The 3sσ level of ClLi¹⁹⁺ at R = 0.8 bohr

An electron in ℝ³ has H = −½Δ − 17/r_A − 3/r_B in atomic units, with A and B fixed 0.8 apart. In ξ = (r_A+r_B)/0.8 and η = (r_B−r_A)/0.8, 3sσ has axial angular momentum m = 0, 2 nodes in ξ and no node in η. We enclose the 3sσ eigenvalue E.

Bounds are rounded outwards (lower ones down, upper ones up). Gaps and percentages come from the printed numbers, unless stated otherwise.

At R = 0 the level is the 3s state of charge 20, at −200/9. At large R, 3sσ becomes A's n = 3 parabolic state with n₁ = 2, n₂ = 0, at −289/18.

With E = −(25/8)p², 2r_Ar_B(H−E) splits into
X = −∂(ξ²−1)∂ + p²(ξ²−1) − 16ξ on ξ > 1 and Y = −∂(1−η²)∂ + p²(1−η²) − 11.2η on |η| < 1.
Let α be X's third eigenvalue, and β Y's lowest. Both grow with p, and they cancel at the p of 3sσ. So any p and λ with α ≥ λ ≥ −β prove E ≥ −(25/8)p², and the reverse inequalities prove the reverse.

For a lower bound take p = 2.43 and λ = 5.3, and put ν = 16/2p = 800/243 and x = 4.86(ξ−1). Expand in Laguerre functions, f = e^(−x/2) Σ cₖLₖ(x). X is the diagonal 9.72(k+1/2) − ν(ν−1) − 16, plus D†D with D = x d/dx + x/2 − 557/243. D†D is a sum of squares that link neighbouring k. Dropping the squares that reach k ≥ 4 can only lower X − 5.3. It leaves a diagonal tail ≥ 14.8 and this form, exact in the proof and rounded here:
−23.99c₀² − 14.27c₁² − 4.546c₂² + 5.174c₃² + (2.292c₀ + c₁)² + (1.292c₁ + 2c₂)² + (0.2922c₂ + 3c₃)².
Gaussian elimination, here and below on the exact form, gives the pivots −18.7 (c₀), −11.3 (c₁), 0.129 (c₂), 8.23 (c₃). Each negative one counts an eigenvalue under λ, and with 2 negative pivots, α ≥ 5.3.

On series Σ (2l+1)uₗPₗ(η) of Legendre polynomials, Y + 5.3 has the form Σ [(2l+1)(l²+l−5.9)uₗ² + 11.2(l+1)(uₗ−uₗ₊₁)² + 5.9049(l+1)(l+2)(uₗ−uₗ₊₂)²/(2l+3)]. Dropping the squares that reach l ≥ 6 leaves a tail ≥ 36.1 and this symmetric 6×6 band matrix:
l | diagonal | to l+1 | to l+2 | pivot
0 | 9.237 | −11.2 | −3.937 | 9.24
1 | 28.99 | −22.4 | −7.086 | 15.4
2 | 70.56 | −33.6 | −10.12 | 20.9
3 | 141.3 | −44.8 | −13.12 | 36.6
4 | 237.8 | −56 | – | 110
5 | 334.2 | – | – | 271
With no negative pivot, β ≥ −5.3 and E ≥ −(25/8)(2.43)² ≥ −18.46.

For an upper bound keep every square, but set the coefficients with k ≥ 4 or l ≥ 6 to zero, which can only raise α and β. At p = 2.41, λ = 5.1 and ν = 800/241, X − 5.1 gives
−23.98c₀² − 14.34c₁² − 4.700c₂² + 4.940c₃² + (2.320c₀ + c₁)² + (1.320c₁ + 2c₂)² + (0.3195c₂ + 3c₃)² + (−0.6805c₃)²,
with pivots −18.6 (c₀), −11.3 (c₁), 0.0183 (c₂), −35.8 (c₃), so α < 5.1. Y + 5.1 gives Σ [(2l+1)(l²+l−6.1)uₗ² + 11.2(l+1)(uₗ−uₗ₊₁)² + 5.8081(l+1)(l+2)(uₗ−uₗ₊₂)²/(2l+3)], which is about −2.3 at (u₀, u₁, u₂, u₃, u₄, u₅) = (9, 6, 3, 1, 0, 0). So β < −5.1 and E < −18.15.

Keeping N Laguerre and L Legendre terms, and tuning p, gives these bounds on E. The spreads are the distances between the two bounds on α, and on β, at the true p.
N | L | α spread | β spread | lower | upper | gap/(−E) | time
0 | 0 | – | – | −30.5 | none | – | 6 ms
4 | 2 | 0.002 | 7 | −23.2 | −16.0 | 39% | 7 ms
4 | 4 | 0.002 | 0.9 | −19.01 | −18.20 | 4.4% | 6 ms
4 | 6 | 0.002 | 0.01 | −18.309 | −18.296 | 0.071% | 8 ms
5 | 8 | 8×10⁻⁵ | 3×10⁻⁵ | −18.29859 | −18.29847 | 0.00066% | 10 ms
6 | 10 | 5×10⁻⁶ | 3×10⁻⁸ | −18.2985145 | −18.2985096 | 2.7×10⁻⁵% | 7 ms
8 | 10 | 4×10⁻⁸ | 3×10⁻⁸ | −18.298511725 | −18.298511657 | 3.7×10⁻⁷% | 7 ms
The first row, with no squares, solves 10p + 8/p − 64/p² = 27.2. With long cuts but one whole group of squares omitted, the bound is −22.5 without D†D (23% too low), −20.7 without 11.2(1−η) (13% too low) and −20.1 without p²(1−η²) (9.8% too low).

Uncertified, the eigenfunctions of X and Y for 3sσ have ⟨ξ⟩ = 1.905, ⟨ξ²⟩ = 4.264, ⟨η⟩ = 0.839 and ⟨η²⟩ = 0.728. So ⟨1/r_A⟩ = (5/2)(1.905 + 0.839)/(4.264 − 0.728) = 1.94, ⟨1/r_B⟩ = (5/2)(1.905 − 0.839)/(4.264 − 0.728) = 0.754. Their unrounded values give ⟨−½Δ⟩ = 16.9 and, by the virial theorem, dE/dR = 1.7.

Going through the united atom's n = 3 shell, cuts that reach a gap of 0.01% before rounding give:
level | ξ, η nodes | p | N | L | E
3sσ | 2, 0 | 2.4 | 5 | 7 | [−18.300, −18.298]
3pσ | 1, 1 | 2.5 | 4 | 8 | [−19.361, −19.358]
3pπ | 1, 0 | 2.4 | 3 | 7 | [−18.701, −18.698]
3dσ | 0, 2 | 2.8 | 3 | 9 | [−24.585, −24.583]
3dπ | 0, 1 | 2.6 | 3 | 8 | [−20.416, −20.414]
3dδ | 0, 0 | 2.5 | 3 | 7 | [−19.273, −19.272]
This proves 3dσ < 3dπ < 3pσ < 3dδ < 3pπ < 3sσ.